One hole at infinite repulsion on a graph of eight sites and ten bonds

Seven electrons, at most one to a site, move with the hopping T for each spin, whose one-particle matrix is also called T. For this Hamiltonian H, enclose the lowest eigenvalue E₀, and compare it with the fully polarized states, for
  (a) T = (2c₁†c₂ + c₂†c₃ + 3c₂†c₄ + 3c₂†c₅ + c₃†c₄ + 3c₄†c₆ + 3c₅†c₆ + c₅†c₇ + c₆†c₇ + 2c₆†c₈ + h.c.)
  (b) T = (3c₁†c₂ + c₂†c₃ + c₂†c₄ + c₂†c₅ + c₃†c₄ + c₄†c₆ + c₅†c₆ + c₅†c₇ + c₆†c₇ + 3c₆†c₈ + h.c.)
  (c) T = (3c₁†c₂ + c₂†c₃ + 3c₂†c₄ + 2c₂†c₅ + 2c₃†c₄ + 2c₄†c₆ + 3c₅†c₆ + 2c₅†c₇ + c₆†c₇ + 3c₆†c₈ + h.c.)
  (d) T = (c₁†c₂ + c₂†c₃ + c₂†c₄ + c₂†c₅ + c₃†c₄ + c₄†c₆ + c₅†c₆ + c₅†c₇ + c₆†c₇ + c₆†c₈ + h.c.)

Bounds are rounded outwards (lower ones down, upper ones up). Percentages come from the rounded numbers as printed.

(a) Split a state by the hole's site. Each hop maps one part unitarily onto another, so by Cauchy–Schwarz the energy is at least that of one particle whose amplitudes are the parts' norms, with every hopping negative (Nagaoka). For a positive vector, the least ratio of image to vector bounds that matrix from below. The negative hoppings map (7, 23, 7, 22, 22, 23, 7, 7) to (−46, −153, −45, −145, −145, −153, −45, −46), so E₀ ≥ −153/23 ≥ −6.6522.

Among polarized electrons the hole moves with −T. Here −T already has only negative hoppings, so a polarized state is a ground state. The amplitudes (2, 7, 2, 7, 7, 7, 2, 2) go to (−14, −48, −14, −44, −44, −48, −14, −14), and ⟨H⟩ = −1400/212 = −350/53 ≤ −6.6037.

Hence −6.6522 ≤ E₀ ≤ −6.6037, a gap of 0.73% of the trial energy's depth below the spectrum's mean (at 0). Numerically (uncertified) E₀ ≈ −6.6124, so the lower bound has 82% of the slack.

(b) The negative hoppings map (16, 21, 9, 13, 13, 21, 9, 16) to (−63, −83, −34, −51, −51, −83, −34, −63), so E₀ ≥ −83/21 ≥ −3.9524.

Here −T already has only negative hoppings, so a polarized state is a ground state. The amplitudes (4, 5, 2, 3, 3, 5, 2, 4) go to (−15, −20, −8, −12, −12, −20, −8, −15), and ⟨H⟩ = −424/108 = −106/27 ≤ −3.9259.

Hence −3.9524 ≤ E₀ ≤ −3.9259, a gap of 0.68% of the trial energy's depth below the spectrum's mean (at 0). Numerically E₀ ≈ −3.9287, so the lower bound has 89% of the slack.

(c) The negative hoppings map (12, 25, 11, 23, 23, 25, 11, 12) to (−75, −162, −71, −147, −147, −162, −71, −75), so E₀ ≥ −6.48.

Here −T already has only negative hoppings, so a polarized state is a ground state. The amplitudes (4, 9, 4, 8, 8, 9, 4, 4) go to (−27, −56, −25, −53, −53, −56, −25, −27), and ⟨H⟩ = −2272/354 = −1136/177 ≤ −6.4180.

Hence −6.48 ≤ E₀ ≤ −6.4180, a gap of 0.97% of the trial energy's depth below the spectrum's mean (at 0). Numerically E₀ ≈ −6.4219, so the lower bound has 94% of the slack.

(d) The negative hoppings map (9, 24, 16, 22, 22, 24, 16, 9) to (−24, −69, −46, −64, −64, −69, −46, −24), so E₀ ≥ −32/11 ≥ −2.9091.

Here −T already has only negative hoppings, so a polarized state is a ground state. The amplitudes (3, 8, 5, 7, 7, 8, 5, 3) go to (−8, −22, −15, −21, −21, −22, −15, −8), and ⟨H⟩ = −844/294 = −422/147 ≤ −2.8707.

Hence −2.9091 ≤ E₀ ≤ −2.8707, a gap of 1.3% of the trial energy's depth below the spectrum's mean (at 0). Numerically E₀ ≈ −2.8758, so the lower bound has 87% of the slack.